Local energies of the spin-(½, 1) XXZ bond-alternating chain

Each cell n ∈ ℤ has spins aₙ and bₙ of lengths ½ and 1 (ħ = 1), and

H = Σₙ [−(aˣₙbˣₙ + aʸₙbʸₙ) + 0.5 aᶻₙbᶻₙ + 1.5 (bˣₙaˣₙ₊₁ + bʸₙaʸₙ₊₁) − 0.75 bᶻₙaᶻₙ₊₁].

Bound the ground-state energy per cell, e, by Barta's inequality with Jastrow functions.

Bounds are rounded outwards (lower ones down, upper ones and ⟨H⟩ up), but a fraction's decimal after ≈ is rounded to the nearest. Gaps come from the printed bounds.

Turning a₁, b₁, a₃, b₃, … by π about z leaves no positive off-diagonal element. The ground state is then nonnegative, so for any ψ > 0, e is an average of the local energy Hψ/ψ per cell over configurations, and at least its minimum. For spins of length s and z component m, put ψ = φ Π √binomial(2s, s + m). A step from m to m ± 1 then contributes s ∓ m in place of a square root. A pattern lists the sites in the order a₁, b₁, a₂, … and repeats. In patterns, +, 0 and − are m = 1, 0 and −1.

For φ = 1 the local energy is −0.125 on ↑+, −1.25 on ↑0, −2.375 on ↑−, −0.6875 on ↑+↑0, −1.8125 on ↑0↑− and −1.625 on ↑−↓+, and a search of all patterns finds nothing lower than −2.375.

For φ = Πₙ u^((bᶻₙ)²), lowering aᶻₙ and raising bᶻₙ multiplies φ by u^(2bᶻₙ + 1); lowering bᶻₙ and raising aᶻₙ₊₁, by u^(−2bᶻₙ + 1) (with the values before the move).

pattern | local energy | at u = 4/3
↑+ | −0.125 | −0.1250
↑0 | −1.25u | −1.6667
↑− | 0.125 − 2.5u⁻¹ | −1.7500
↑+↑0 | −0.0625 − 0.625u | −0.8958
↑0↑− | 0.0625 − 1.25u⁻¹ − 0.625u | −1.7083

Each piece of the local energy depends on at most two consecutive spins, so a configuration is a path through overlapping words, and the lowest is a cycle. The table shows a few, including the lowest from a search of them all, the pattern ↑−, so e ≥ −1.75.

For φ = Πₙ u^(2 aᶻₙbᶻₙ) v^((bᶻₙ)²) w^(2 bᶻₙaᶻₙ₊₁), lowering aᶻₙ and raising bᶻₙ multiplies φ by u^(−2bᶻₙ − 1) v^(2bᶻₙ + 1) w^(−2bᶻₙ₋₁ + 2aᶻₙ₊₁); lowering bᶻₙ and raising aᶻₙ₊₁, by u^(−2aᶻₙ + 2bᶻₙ₊₁) v^(−2bᶻₙ + 1) w^(2bᶻₙ − 1).

pattern | local energy | at u = 19/22, v = 25/24, w = 23/24
↑+ | −0.125 | −0.1250
↑0 | −0.5u⁻¹vw − 0.75uvw⁻¹ | −1.2820
↑− | 0.125 − uv⁻¹w³ − 1.5u³v⁻¹w | −1.4937
↑+↑0 | −0.0625 − 0.625u⁻¹vw⁻¹ | −0.8491
↑+↓− | 0.625 − 1.5u⁻³v⁻¹w | −1.5173
↑0↓0 | −1.25u⁻¹vw⁻¹ | −1.5732
↑−↓+ | −0.625 − uv⁻¹w⁻³ | −1.5670
↑0↓+↓0↑− | 0.0625 − 0.25u⁻¹vw − 1.25uv⁻¹w − 0.375uvw⁻¹ | −1.5717

With words of four spins, the search finds no cycle below the pattern ↑0↓0, so e ≥ −1375/874 ≈ −1.5732.

A matrix-product state of bond dimension 32 gives e ≤ −1.428. Each row below optimizes one factor for every product of z components of its type and of even degree. Distances count places in the order above. The factors printed above were simplified, so a row of the same type can do better. A gap is the distance to −1.428 as a fraction of |e| ≈ 1.428.

products | factors | e ≥ | gap | some lowest patterns | ⟨H⟩ in ψ | time
one site | 1 | −1.707 | 20% | ↓+, ↓0 | −1.191 | 0.01 s
pairs, distance ≤ 1 | 3 | −1.570 | 9.9% | ↑+↓−, ↑0↓0, ↑−↓+ | −1.341 | 0.02 s
pairs, distance ≤ 2 | 5 | −1.514 | 6.0% | ↑+↓−, ↑0↑−, ↑0↓0 | −1.356 | 0.03 s
pairs, distance ≤ 3 | 7 | −1.481 | 3.7% | ↑0↓0, ↑+↑0↓−, ↑0↑0↓0↓0 | −1.389 | 0.05 s
pairs, distance ≤ 4 | 9 | −1.471 | 3.0% | ↑0↓0, ↑−↓+↓+, ↑0↑0↓0↑− | −1.400 | 0.2 s
degree ≤ 4, distance ≤ 2 | 9 | −1.514 | 6.0% | ↑+↓−, ↑0↓0, ↑−↓+ | −1.328 | 0.07 s
degree ≤ 4, distance ≤ 3 | 19 | −1.474 | 3.2% | ↑0↓0, ↑−↓+, ↑+↓−↓+ | −1.398 | 0.3 s

So local energies and that state give −1.471 ≤ e ≤ −1.428. The lower bound comes from the optimized factors of the row “pairs, distance ≤ 4”, by a separate certificate that is not printed. For comparison, locally translation-invariant density matrices on seven spins give e ≥ −1.448 (1 s), a gap of 0.020, which is 2.2 times narrower than the 0.043 of local energies. Altogether, with those density matrices, −1.448 ≤ e ≤ −1.428.